A ring of 12 squares around 1/2 of a flux quantum

A B C ·
D ○ E F
G ○ H I
J K L ·

A flux f = 1/2 threads the hole ○, and the lettered unit squares are field-free, with Neumann walls. Bound the lowest eigenvalue λ₁ of the continuum magnetic Laplacian.

Bounds, including those on the difference between two levels, are rounded outwards (lower ones down, upper ones up). Gaps and that difference come from the printed bounds.

For an upper bound, let ψ have constant modulus, and let its phase change only across the strips from the hole to the outside: B, D, G and K of length 1; EF and HI of length 2. They add like resistors, to Σ1/length = 5, so λ₁ ≤ π²/(12×5) ≤ 0.165.

From below, split ψ into its means on the squares and a remainder, which costs at least π². That gives 1/λ₁ ≤ 1/a + 1/π², where a is the lowest level of the squares' graph Laplacian, with the phase π on JK. Less 0.0681, that matrix has these Gaussian pivots:

square | neighbours | diagonal | pivot
A | B D | 1.9319 | 1.932
B | A C | 1.9319 | 1.414
C | B E | 1.9319 | 1.225
D | A G | 1.9319 | 1.115
E | C F H | 2.9319 | 2.035
F | E I | 1.9319 | 1.441
G | D J | 1.9319 | 0.988
H | E I L | 2.9319 | 2.242
I | F H | 1.9319 | 0.407
J | G K | 1.9319 | 0.807
K | J L | 1.9319 | 0.692
L | H K | 1.9319 | 0.00046

All 12 are positive, so a > 0.0681 and λ₁ ≥ 0.0676. On Crouzeix–Raviart triangles of diameter h:

h | edges | Liu's bound | linear Ritz | gap/Ritz | time
1 | 83 | 0.0768 | 0.0959 | 20% | 20 ms
1/2 | 310 | 0.0813 | 0.0889 | 8.5% | 30 ms
1/4 | 1196 | 0.0833 | 0.0864 | 3.6% | 60 ms
1/8 | 4696 | 0.0841 | 0.0854 | 1.5% | 0.2 s

Given Liu's bound on a higher level, Lehmann–Goerisch with quartic elements encloses two.

f | graph bound | given | λ₁ | λ₂ | strips' bound
1/16 | 0.00130 | λ₃ ≥ 0.495 | 0.001652 to 0.001653 | 0.3487 to 0.3489 | π²/3840 ≤ 0.00258
1/8 | 0.00524 | λ₃ ≥ 0.533 | 0.006596 to 0.006597 | 0.3148 to 0.3149 | π²/960 ≤ 0.0103
1/4 | 0.0207 | λ₃ ≥ 0.628 | 0.02614 to 0.02615 | 0.2400 to 0.2401 | π²/240 ≤ 0.0412
3/8 | 0.0453 | λ₃ ≥ 0.719 | 0.05723 to 0.05725 | 0.1731 to 0.1733 | 3π²/320 ≤ 0.0926
7/16 | 0.0593 | λ₃ ≥ 0.752 | 0.07474 to 0.07475 | 0.1465 to 0.1466 | 49π²/3840 ≤ 0.126
1/2 | 0.0676 | λ₃ ≥ 0.765 | 0.08472 to 0.08474 | 0.1335 to 0.1336 | π²/60 ≤ 0.165

At f = 1/2 they avoid crossing by 0.0487 to 0.0489, and the lower quartic state has these probabilities, in percent and uncertified:

 2.9  6.5 11.0    ·
 0.6    ○ 13.6 15.4
 0.6    ○ 13.6 15.4
 2.9  6.5 11.0    ·